Building Bazley's bound for ¹A′, ³A′ and ³A″ in BH₂⁵⁺ (isosceles triangle with apex angle 90°, R = 2 bohr)

Two electrons move in the continuum around fixed nuclei: B and H(2) are each a distance R from H(1), at an angle of 90°, where R = 2. In atomic units Ĥ = h₁ + h₂ + 1/r₁₂, with h = −∇²/2 − 5/r_B − 1/r_H(1) − 1/r_H(2). Energies omit the nuclear repulsion, 1/2 + 5/2 + 5/2.828 ≈ 4.768. The point group is Cs, with B at (0.64, 0, 0), H(1) at (−1.15, −0.89, 0) and H(2) at (−2.04, 0.89, 0). In each of the sectors ¹A′ (totally symmetric), ³A′ and ³A″ (transforming like z), the levels are E₀ ≤ E₁ ≤ …, with each multiplet counted once. Which configurations carry the lower bound on E₀?

Bounds are rounded outwards (lower ones down, upper ones up). Gaps and percentages come from the printed numbers.

The states of h below −1.77 are counted by the eigenvalues above 1 of its Birman–Schwinger kernel. Expanding that in 1518 Sturmians, with a bound on the rest, shows that eigenvalue number 16 is at most 0.97, so there are only 15: 11×a′ + 4×a″. Gaussian orbitals |i⟩ approximate those, and 10×a′ + 4×a″ more, marked °, allow for correlation. Bounds on their residuals prove h ≥ Σ eᵢ|i⟩⟨i| − 1.77(1 − P), where P projects on all 29. These are the main ones used below, with their radius about the centre of charge, their mean inverse distance from each kind of centre (which shows where they sit) and their e:

orbital | √⟨r²⟩ | ⟨1/r_B⟩ | ⟨1/r_H(1)⟩ | ⟨1/r_H(2)⟩ | e
1a′ | 0.725 | 5.00 | 0.50 | 0.35 | −13.357
2a′ | 1.05 | 1.15 | 0.80 | 0.45 | −4.283
3a′ | 1.22 | 1.25 | 0.49 | 0.37 | −3.968
1a″ | 1.22 | 1.26 | 0.49 | 0.35 | −3.950
4a′ | 1.6 | 1.28 | 0.39 | 0.30 | −3.806
5a′ | 1.8 | 0.67 | 1.05 | 0.70 | −2.938
6a′ | 2.0 | 0.54 | 0.77 | 0.83 | −2.616
2a″ | 2.0 | 0.60 | 0.59 | 0.45 | −2.337
7a′ | 2.2 | 0.58 | 0.50 | 0.37 | −2.170
4a″ | 2.6 | 0.59 | 0.34 | 0.27 | −1.974
10a′ | 3.0 | 0.59 | 0.28 | 0.23 | −1.883
11a′ | 2.5 | 0.54 | 0.48 | 0.76 | −1.843
12a′° | 1.8 | 1.07 | 0.68 | 0.38 | −1.430
5a″° | 1.9 | 1.10 | 0.44 | 0.35 | −1.089
15a′° | 2.1 | 0.97 | 0.98 | 0.34 | −0.641
16a′° | 2.0 | 1.19 | 0.44 | 0.32 | −0.485
6a″° | 1.6 | 1.34 | 0.49 | 0.35 | −0.410
8a″° | 0.90 | 3.56 | 0.49 | 0.35 | 6.133
21a′° | 0.89 | 8.05 | 0.49 | 0.35 | 9.741

Without repulsion a configuration has its bare energy, the sum of its e. A state with an electron outside P is only known to lie above −13.357 − 1.77 = −15.127, a ceiling on every bound from these orbitals. Bazley's projection restores part of the repulsion: by Cauchy–Schwarz, 1/r₁₂ is at least the operator that is (Q r₁₂ Q)⁻¹ on a set Q of configurations and 0 elsewhere, so that replacement lowers every level. A bound is set either by an eigenvalue of the matrix inside Q or by something left outside. Q starts from the lowest configuration. Each later step adds the lowest one outside if that holds the bound down, and otherwise the one that gains most at that step. The first few give a certificate: with their bare energies D on a diagonal and a rounded matrix M ≥ Q r₁₂ Q, completing squares in D + M⁻¹ − x leaves as many negative ones as there are eigenvalues below x. That is done with the exact M⁻¹ and shown rounded, without terms under 0.0005, and rounding M and x can leave it a little below the table's row for the same configurations. The conclusions use each table's last row, and not these short certificates.

¹A′ has 21·22/2 (a′⊗a′) + 8·9/2 (a″⊗a″) = 267 configurations. From above, 128 correlated Gaussians give −23.7393, which leaves 2.9747 to recover from bare (1a′)².

added to Q | its bare energy | bound set by | E₀ ≥ | recovered
(1a′)² | −13.357 − 13.357 = −26.714 | Q's matrix | −24.429 | 76.8%
1a′ 21a′° | −13.357 + 9.741 = −3.616 | Q's matrix | −24.371 | 78.8%
1a′ 4a′ | −13.357 − 3.806 = −17.163 | Q's matrix | −24.318 | 80.5%
1a′ 2a′ | −13.357 − 4.283 = −17.640 | Q's matrix | −24.293 | 81.4%
1a′ 16a′° | −13.357 − 0.485 = −13.842 | Q's matrix | −24.275 | 82.0%
1a′ 10a′ | −13.357 − 1.883 = −15.240 | Q's matrix | −24.247 | 82.9%
1a′ 15a′° | −13.357 − 0.641 = −13.998 | Q's matrix | −24.223 | 83.7%
all 267 |  | Q's matrix | −23.940 | 93.3%

For the first three, with x = −24.321:

rows of M | rows of M⁻¹, to four decimals | diagonal of D + M⁻¹ − x
0.438  −0.077  −0.097 | 2.4079  0.4105  0.2376 | 0.0149
−0.077  0.498  −0.080 | 0.4105  2.1013  0.1855 | 22.8063
−0.097  −0.080  1.121 | 0.2376  0.1855  0.9259 | 8.0839

The quadratic form is about 22.806(v₂ + 0.018v₁ + 0.008v₃)² + 8.082(v₃ + 0.029v₁)² + 0.0007v₁². Outside Q nothing is below 1a′ 2a′ at −17.640, so E₀ ≥ −24.321, against the table's −24.318.

³A′ has 21·20/2 (a′⊗a′) + 8·7/2 (a″⊗a″) = 238 configurations. From above, 256 correlated Gaussians give −16.7441, which leaves 0.8959 to recover from bare 1a′ 2a′.

added to Q | its bare energy | bound set by | E₀ ≥ | recovered
1a′ 2a′ | −13.357 − 4.283 = −17.640 | 1a′ 3a′ | −17.325 | 35.2%
1a′ 3a′ | −13.357 − 3.968 = −17.325 | 1a′ 4a′ | −17.163 | 53.2%
1a′ 4a′ | −13.357 − 3.806 = −17.163 | Q's matrix | −16.838 | 89.5%
1a′ 5a′ | −13.357 − 2.938 = −16.295 | Q's matrix | −16.814 | 92.2%
1a′ 12a′° | −13.357 − 1.430 = −14.787 | Q's matrix | −16.807 | 93.0%
1a′ 11a′ | −13.357 − 1.843 = −15.200 | Q's matrix | −16.803 | 93.4%
1a′ 7a′ | −13.357 − 2.170 = −15.527 | Q's matrix | −16.798 | 94.0%
all 238 |  | Q's matrix | −16.753 | 99.0%

For the first four, with x = −16.815:

rows of M | rows of M⁻¹, to four decimals | diagonal of D + M⁻¹ − x
1.244  −0.004  −0.080  −0.388 | 0.8570  0.0002  0.0637  0.1571 | 0.0320
−0.004  1.080  0.009  0.017 | 0.0002  0.9261  −0.0074  −0.0075 | 0.4161
−0.080  0.009  1.156  −0.032 | 0.0637  −0.0074  0.8702  0.0247 | 0.5222
−0.388  0.017  −0.032  2.129 | 0.1571  −0.0075  0.0247  0.4988 | 1.0188

The quadratic form is about 1.019(v₄ + 0.154v₁ − 0.007v₂ + 0.024v₃)² + 0.522(v₃ + 0.115v₁ − 0.014v₂)² + 0.416(v₂ + 0.005v₁)² + 0.0009v₁². Outside Q nothing is below 1a′ 6a′ at −15.973, so E₀ ≥ −16.815, against the table's −16.814.

³A″ has 21·8 (a′⊗a″) = 168 configurations. From above, 256 correlated Gaussians give −16.2432, which leaves 1.0638 to recover from bare 1a′ 1a″.

added to Q | its bare energy | bound set by | E₀ ≥ | recovered
1a′ 1a″ | −13.357 − 3.950 = −17.307 | Q's matrix | −16.371 | 88.0%
1a′ 4a″ | −13.357 − 1.974 = −15.331 | Q's matrix | −16.352 | 89.8%
1a′ 5a″° | −13.357 − 1.089 = −14.446 | Q's matrix | −16.332 | 91.7%
1a′ 2a″ | −13.357 − 2.337 = −15.694 | Q's matrix | −16.316 | 93.2%
1a′ 8a″° | −13.357 + 6.133 = −7.224 | Q's matrix | −16.308 | 93.9%
1a′ 6a″° | −13.357 − 0.410 = −13.767 | Q's matrix | −16.301 | 94.6%
1a″ 4a′ | −3.950 − 3.806 = −7.756 | Q's matrix | −16.297 | 94.9%
all 168 |  | Q's matrix | −16.256 | 98.8%

For the first three, with x = −16.333:

rows of M | rows of M⁻¹, to four decimals | diagonal of D + M⁻¹ − x
1.069  −0.265  −0.178 | 0.9962  0.1442  0.1503 | 0.0222
−0.265  2.243  −0.395 | 0.1442  0.4875  0.1400 | 1.4895
−0.178  −0.395  1.559 | 0.1503  0.1400  0.6941 | 2.5811

The quadratic form is about 2.581(v₃ + 0.058v₁ + 0.054v₂)² + 1.482(v₂ + 0.092v₁)² + 0.0010v₁². Outside Q nothing is below 1a′ 2a″ at −15.694, so E₀ ≥ −16.333, against the table's −16.332.

Taking out of the full Q every configuration with an orbital of one symmetry lowers the bounds by:

orbitals | ¹A′ | ³A′ | ³A″
a′ | 2.774 (to bare (1a′)²) | 0.887 (to bare 1a′ 2a′) | 1.051 (to bare 1a′ 1a″)
a″ | 0.047 | 0.004 | 1.051 (to bare 1a′ 1a″)

The full bounds took 15 s. In the vector that attains each (uncertified), the slack comes from the projected repulsion and from replacing h by e. Those two parts reach from the unrounded bound up to that vector's own true energy, and so need not add up to the gap to the Gaussians' upper bound. That gap is also given relative to the ionization energy (the ion's ground energy, from a separate trial function, less this level's upper bound: −13.354 + 23.739 = 10.385 for ¹A′, −13.354 + 16.744 = 3.390 for ³A′, −13.354 + 16.243 = 2.889 for ³A″).

sector | leading weights | true − projected repulsion | ⟨h₁ + h₂⟩ − bare | gap
¹A′ | (1a′)² 0.992, 1a′ 4a′ 0.0023, 1a′ 2a′ 0.0016 | 2.8802 − 2.6771 = 0.2031 | 0.0118 | 0.2007 (1.9%)
³A′ | 1a′ 2a′ 0.939, 1a′ 5a′ 0.039, 1a′ 4a′ 0.013 | 0.8121 − 0.8080 = 0.0041 | 0.0081 | 0.0089 (0.26%)
³A″ | 1a′ 1a″ 0.965, 1a′ 2a″ 0.014, 1a′ 4a″ 0.014 | 0.9854 − 0.9771 = 0.0083 | 0.0103 | 0.0128 (0.44%)